Stability against breakup of charges (+3, +2, −2, −2, −1) of masses (10, 3, 3, 3, 1) in a plane

Five point charges move in a continuous plane, with H = Σ pᵢ²/2mᵢ + Σᵢ<ⱼ qᵢqⱼ/rᵢⱼ and ħ = 1. Particles 1 to 5 have charges +3, +2, −2, −2, −1 and masses 10, 3, 3, 3, 1. E is the bottom of the spectrum, at zero total momentum, with identical particles symmetric in space. Labels such as 13 name groups of particles. Is there a bound state, and by how much?

All bounds are rounded outwards (lower ones down, upper ones up), with T rounded up. Percentages come from the printed numbers and, except the first trial function's, are rounded down.

By the HVZ theorem the continuum starts at the lowest breakup into two fragments. A trial energy proves binding only against lower bounds on those. A fragment with no attraction counts as 0, and a pair with attraction −g/r and ν = 1/mᵢ + 1/mⱼ has −2g²/ν. Triples are bounded below by a verified local energy (Barta) or by their pairs, and quadruples by a splitting into triples. Upper bounds come from Gaussians or from their own breakups. Rounded outwards:
13, 14: g = 6, ν = 13/30, energy [−166.154, −166.153]
15: g = 3, ν = 1.1, energy [−16.364, −16.363]
23, 24: g = 4, ν = 2/3, energy −48
25: g = 2, ν = 4/3, energy −6
123, 124: [−166.398, −166.153], not shown to be below its pair 13
125: [−16.392, −16.363], not shown to be below its pair 15
134: [−224.094, −223.020], at least 34% below its pair 13
135, 145: [−169.035, −168.197], at least 1.2% below its pair 13
234: [−54.260, −53.835], at least 12% below its pair 23
235, 245: [−48.106, −48.000], not shown to be below its pair 23
1234: [−271.190, −247.680]
1235, 1245: [−173.097, −172.153]
1345: [−224.992, −223.020]
2345: [−55.222, −53.835]

The breakups, up to symmetry, are:
fragments | their charges | energy
1234 + 5 | +1, −1 | [−271.190, −247.680]
134 + 25 | −1, +1 | [−230.094, −229.020]
1345 + 2 | −2, +2 | [−224.992, −223.020]
135 + 24 | 0, 0 | [−217.035, −216.197]
235 + 14 | −1, +1 | [−214.260, −214.153]
1235 + 4 | +2, −2 | [−173.097, −172.153]
123 + 45 | +3, −3 | [−166.398, −166.153]
234 + 15 | −2, +2 | [−70.624, −70.198]
2345 + 1 | −3, +3 | [−55.222, −53.835]
125 + 34 | +4, −4 | [−16.392, −16.363]
345 + 12 | −5, +5 | 0
The lowest is 1234 + 5. If the lowest breakup has oppositely charged fragments, their 1/r tail binds them. So it's enough to get below the breakups whose fragments aren't oppositely charged, which lie at or above −217.035 (135 + 24). The fragments 1234 + 5 already do, so the system is bound whatever a trial function gives.

A first trial function is exp(−Σ aᵢⱼrᵢⱼ²), with a₁₃ = a₁₄ = 170, a₁₅ = 0.73, a₂₃ = a₂₄ = 9.8, a₂₅ = 0.65 and the rest zero. Its kinetic energy is Σaν ≈ (2 × 170 × 13/30 + 0.73 × 1.1 + 2 × 9.8 × 2/3 + 0.65 × 4/3) ≈ 162.1. Each ⟨1/r⟩ is √(2π/Ω), where Ω is the pair's resistance in a network of conductances aᵢⱼ: Ω₁₂ = 0.05298, Ω₁₃ = Ω₁₄ = 0.005719, Ω₁₅ = 0.7364, Ω₂₃ = Ω₂₄ = 0.05292, Ω₂₅ = 0.7395, Ω₃₄ = 0.01112, Ω₃₅ = Ω₄₅ = 0.7394. The potential energy is 6 × 10.89 − 12 × 33.15 − 3 × 2.921 − 8 × 10.90 − 2 × 2.915 + 4 × 23.77 + 4 × 2.915 ≈ −327.5. The total, about −165.4, is 39% short of −271.190.

Sums of such Gaussians, symmetrized and with every aᵢⱼ locally optimized as a random search adds terms, under a growing cap on their widths, give in ball arithmetic the upper bounds U. Margins are relative, and rounded down.
Gaussians | U | margin below −271.190 | below −247.680 (no proof) | seconds
1 | −194.6 | −28.3% | −21.5% | 0.03
4 | −235.3 | −13.3% | −5.00% | 0.1
12 | −246.5 | −9.11% | −0.477% | 0.7
35 | −249.066 | −8.16% | 0.559% | 1.9
100 | −249.750 | −7.91% | 0.835% | 5.4
300 | −249.883 | −7.86% | 0.889% | 34

The system is bound, as argued above. But U doesn't get below −271.190, so no least binding energy is proved. A separate splitting of H into triples gives E ≥ −282.25, so the binding energy is at most 34.6.

In the last trial state (⟨1/r⟩ is rounded so as to raise the energy, and ⟨r⟩ is uncertified):
pairs | qᵢqⱼ | ⟨1/r⟩ | ⟨r⟩ | ⟨r⟩ of the pair alone
12 | +6 | 13.412 | 0.113 | –
13, 14 | −6 | 43.504 | 0.0508 | 0.0361
15 | −3 | 4.0493 | 0.482 | 0.183
23, 24 | −4 | 17.437 | 0.108 | 0.0833
25 | −2 | 4.1824 | 0.483 | 0.333
34 | +4 | 21.571 | 0.0761 | –
35, 45 | +2 | 3.8890 | 0.484 | –
Its potential energy is thus V ≤ −499.74, and its kinetic energy is found to be T ≤ 495.89/m₁ + 60.168/m₂ + 266.75/m₃ + 266.75/m₄ + 2.4057/m₅. For other masses the same state, best dilated, gives E ≤ −V²/(4T). That proves binding if it's below each breakup whose fragments don't have opposite charges, since a 1/r tail binds any that do. For a fragment of three or more, lighter particles keep the lower bound, and ones f times as heavy at worst multiply it by f. For example:
change | T | E ≤ | those breakups ≥ | verdict
m₁ × 0.8 | 262.29 | −238.03 | −217.04 (135 + 24) | bound
m₁ × 1.25 | 239.97 | −260.17 | −259.30 (135 + 24) | bound
m₂ × 0.8 | 254.90 | −244.93 | −211.71 (135 + 24) | bound
m₂ × 1.25 | 245.88 | −253.92 | −222.37 (135 + 24) | bound
m₃ × 0.8 | 272.12 | −229.43 | −217.04 (135 + 24) | bound
m₃ × 1.25 | 232.11 | −268.98 | −259.30 (135 + 24) | bound
m₃ and m₄ × 0.8 | 294.35 | −212.11 | −211.71 (135 + 24) | bound
m₃ and m₄ × 1.25 | 214.32 | −291.31 | −264.63 (135 + 24) | bound